Two spinless fermions on a ring with a lattice of four wells

Two spinless fermions (ħ = m = 1) move in the continuum on a ring of circumference 10, with −5 ≤ x ≤ 5, in the potential v(x) = −2 cos(πx/1.25). They have the softened dipolar repulsion w(r) = 2/(r² + 0.5625)^(3/2) along the chord r = (10/π)|sin(πΔx/10)|. E is the lowest level without flux. What does a flux Φ of half a quantum do?

Bounds, including those on w and one-particle levels, are rounded outwards (lower ones down, upper ones up). Gaps come from the printed numbers.

The lowest one-particle levels are:
Φ | orbital | free wavenumber | energy to first order in v | certified at least
0 | 1 | 0 | 0 + 0 | −0.5506
0 | 2, 3 | ±(1/5)π | 0.1974 + 0 ± 0 | −0.4584, −0.4584
0 | 4, 5 | ±(2/5)π | 0.7896 + 0 ± 1.0000 | −0.3456, 1.6059
½ | 1, 2 | ±(1/10)π | 0.0493 + 0 ± 0 | −0.5252, −0.5252
½ | 3, 4 | ±(3/10)π | 0.4441 + 0 ± 0 | −0.3814, −0.3814
Dropping w gives E ≥ −0.5506 − 0.4584 = −1.0090, and w ≥ w(10/π) ≥ 0.057 raises that to −0.9520.

A preliminary trial state gives E ≤ −0.9. Bazley's inequality w ≥ P[P(w + c)⁻¹P]⁻¹P − c holds for any projection P and shift c > 0. If P keeps the orbital products with energy under the cutoff −0.9 + c, all others stay at or above −0.9, and a finite matrix gives the bound. For the orbitals (1,2) alone, ⟨w⟩ ≈ 0.851 − 0.724 ≈ 0.127 would become 1/0.4719 − 2 ≈ 0.119 at c = 2. The cutoff 1.1 keeps seven states and gives −0.907.

Rayleigh–Ritz gives upper bounds, and gaps are relative to w's effect, 0.103.
c | cutoff | states | lower | upper | gap | time
2 | 1.1 | 7 | −0.9062 | −0.9038 | 2.3% | 60 ms
3 | 2.1 | 18 | −0.90581 | −0.90526 | 0.53% | 60 ms
10 | 9.1 | 64 | −0.905624 | −0.905612 | 0.012% | 90 ms
At the fixed cutoff 2.1, c = 0.15 gives −0.90765, c = 1.5 gives −0.90613, c = 3 gives −0.90581 and c = 3.3 gives only the omitted states' 2.1 − 3.3 = −1.2. Altogether −0.905624 ≤ E ≤ −0.905612.

The same method encloses the other state.
state | bound without w | main orbitals and weight | lower | upper | minus E
lowest level at Φ = ½ | −1.0504 | degenerate | −0.943686 | −0.943674 | [−0.038074, −0.038050]
The flux lowers the ground state by between 0.038050 and 0.038074.

Other repulsions give:
w | ground state at Φ = 0 | at Φ = ½ | shift
0.2/(r² + 0.5625)^(3/2) | [−0.99654, −0.99653] | [−1.03799, −1.03798] | [−0.04146, −0.04144]
0.5/(r² + 0.5625)^(3/2) | [−0.97905, −0.97904] | [−1.02033, −1.02032] | [−0.04129, −0.04127]
1/(r² + 0.5625)^(3/2) | [−0.95232, −0.95231] | [−0.99287, −0.99286] | [−0.04056, −0.04054]
3/(r² + 0.5625)^(3/2) | [−0.86469, −0.86467] | [−0.89986, −0.89985] | [−0.03519, −0.03516]